Concavity in a coupling for two bosons and an impurity on a square

The bonds ⟨ij⟩ are 1–2, 1–4, 2–3, 3–4. Two bosons hop with amplitude −t and an impurity with −t′. Two bosons on one site have energy U, and each boson on the impurity's site adds V. Bound the lowest eigenvalue E(V) over the whole range given, and at its midpoint the ground-state mean O of dH/dV, which is the number of bosons on the impurity's site.
  (a) t = 2; t′ = 3; U = 4; 1 ≤ V ≤ 3
  (b) t = 3; t′ = 1; U = −2; −5 ≤ V ≤ −3
  (c) t = 2; t′ = 1; U = 12; 0 ≤ V ≤ 2

Bounds are rounded outwards (lower ones down, upper ones up). Percentages come from the rounded numbers as printed.

(a) Let ψ depend on the particles' sites, in the order named. No off-diagonal element is positive, so by Perron–Frobenius some ground state is nonnegative and has every symmetry. Up to the site permutations (1 2 3 4) and (1 3), and exchanging the bosons, the amplitudes (with their weights) are ψ₁ on [1,1,1] (4), ψ₂ on [1,1,2] (8), ψ₃ on [1,1,3] (4), ψ₄ on [1,2,1] (16), ψ₅ on [1,2,3] (16), ψ₆ on [1,3,1] (8), ψ₇ on [1,3,2] (8). The weight w counts the configurations that share an amplitude. H is symmetric for the squared norm Σ wψ², and ⟨H⟩ = Σ wψ(Hψ)/Σ wψ². On the amplitudes, H acts as
  (Hψ)₁ = (4 + 2V)ψ₁ − 6ψ₂ − 8ψ₄
  (Hψ)₂ = −3ψ₁ + 4ψ₂ − 3ψ₃ − 4ψ₄ − 4ψ₅
  (Hψ)₃ = −6ψ₂ + 4ψ₃ − 8ψ₅
  (Hψ)₄ = −2ψ₁ − 2ψ₂ + (−3 + V)ψ₄ − 3ψ₅ − 2ψ₆ − 2ψ₇
  (Hψ)₅ = −2ψ₂ − 2ψ₃ − 3ψ₄ − 3ψ₅ − 2ψ₆ − 2ψ₇
  (Hψ)₆ = −4ψ₄ − 4ψ₅ + Vψ₆ − 6ψ₇
  (Hψ)₇ = −4ψ₄ − 4ψ₅ − 6ψ₆

For any positive ψ, the lowest level is a weighted average of the entry-by-entry ratios Hψ/ψ, as the overlap of ψ with that nonnegative ground state shows. So the least ratio is a lower bound (Barta). Barta's bound at the two ends:
  at V = 1, ψ = (33, 38, 40, 49, 54, 55, 58) gives Hψ = (−422, −479, −500, −628, −691, −705, −742) and E ≥ −141/11 ≥ −12.82
  at V = 3, ψ = (16, 23, 26, 26, 34, 30, 35) gives Hψ = (−186, −274, −306, −310, −408, −360, −420) and E ≥ −12
A minimum of linear functions is concave, so in between E lies above the chord through these bounds: E ≥ −13.23 + 0.41V.

The trial state (7, 9, 10, 11, 13, 13, 14) gives
  E ≤ [−3192 − 7992 − 4720 − 27808 − 34112 − 18720 − 19488 + (392 + 1936 + 1352)V]/(196 + 648 + 400 + 1936 + 2704 + 1352 + 1568) = (−116032 + 3680V)/8804,
so −12.410 ≤ E(2) ≤ −12.34. The midpoint's ground state is a trial state at both ends, so E(midpoint ± s) ≤ E(midpoint) ± sO. Thus (−12 + 12.34) ≤ O ≤ (−12.34 + 12.82), or 0.340 ≤ O ≤ 0.480. Numerically (uncertified) E(2) ≈ −12.348 and O ≈ 0.409, so the range is 34% of |O|.

(b) Now
  (Hψ)₁ = (−2 + 2V)ψ₁ − 2ψ₂ − 12ψ₄
  (Hψ)₂ = −ψ₁ − 2ψ₂ − ψ₃ − 6ψ₄ − 6ψ₅
  (Hψ)₃ = −2ψ₂ − 2ψ₃ − 12ψ₅
  (Hψ)₄ = −3ψ₁ − 3ψ₂ + (−1 + V)ψ₄ − ψ₅ − 3ψ₆ − 3ψ₇
  (Hψ)₅ = −3ψ₂ − 3ψ₃ − ψ₄ − ψ₅ − 3ψ₆ − 3ψ₇
  (Hψ)₆ = −6ψ₄ − 6ψ₅ + Vψ₆ − 2ψ₇
  (Hψ)₇ = −6ψ₄ − 6ψ₅ − 2ψ₆

Barta's bound at the two ends:
  at V = −5, ψ = (47, 16, 10, 23, 11, 17, 13) gives Hψ = (−872, −293, −184, −428, −202, −315, −238) and E ≥ −428/23 ≥ −18.61
  at V = −3, ψ = (59, 31, 24, 37, 24, 31, 26) gives Hψ = (−978, −511, −398, −613, −397, −511, −428) and E ≥ −199/12 ≥ −16.59
The chord gives E ≥ −13.56 + 1.01V.

The trial state (14, 6, 4, 8, 4, 6, 5) gives
  E ≤ [−7616 − 4896 − 1088 − 13440 − 4800 − 3936 − 3360 + (1568 + 1024 + 288)V]/(784 + 288 + 64 + 1024 + 256 + 288 + 200) = (−39136 + 2880V)/2904,
so −17.600 ≤ E(−4) ≤ −17.44. The ends then give (−16.59 + 17.44) ≤ O ≤ (−17.44 + 18.61), or 0.850 ≤ O ≤ 1.170. Numerically E(−4) ≈ −17.458 and O ≈ 0.991, so the range is 32% of |O|.

(c) Now
  (Hψ)₁ = (12 + 2V)ψ₁ − 2ψ₂ − 8ψ₄
  (Hψ)₂ = −ψ₁ + 12ψ₂ − ψ₃ − 4ψ₄ − 4ψ₅
  (Hψ)₃ = −2ψ₂ + 12ψ₃ − 8ψ₅
  (Hψ)₄ = −2ψ₁ − 2ψ₂ + (−1 + V)ψ₄ − ψ₅ − 2ψ₆ − 2ψ₇
  (Hψ)₅ = −2ψ₂ − 2ψ₃ − ψ₄ − ψ₅ − 2ψ₆ − 2ψ₇
  (Hψ)₆ = −4ψ₄ − 4ψ₅ + Vψ₆ − 2ψ₇
  (Hψ)₇ = −4ψ₄ − 4ψ₅ − 2ψ₆

Barta's bound at the two ends:
  at V = 0, ψ = (16, 16, 16, 37, 37, 45, 45) gives Hψ = (−136, −136, −136, −318, −318, −386, −386) and E ≥ −318/37 ≥ −8.60
  at V = 2, ψ = (15, 20, 23, 38, 50, 48, 58) gives Hψ = (−104, −150, −164, −294, −386, −372, −448) and E ≥ −31/4 = −7.75
The chord gives E ≥ −8.6 + 0.425V.

The trial state (4, 5, 5, 10, 12, 13, 14) gives
  E ≤ [−672 − 1480 − 920 − 15040 − 18432 − 12064 − 12768 + (128 + 1600 + 1352)V]/(64 + 200 + 100 + 1600 + 2304 + 1352 + 1568) = (−61376 + 3080V)/7188,
so −8.175 ≤ E(1) ≤ −8.11. The ends then give (−7.75 + 8.11) ≤ O ≤ (−8.11 + 8.6), or 0.360 ≤ O ≤ 0.490. Numerically E(1) ≈ −8.114 and O ≈ 0.438, so the range is 30% of |O|.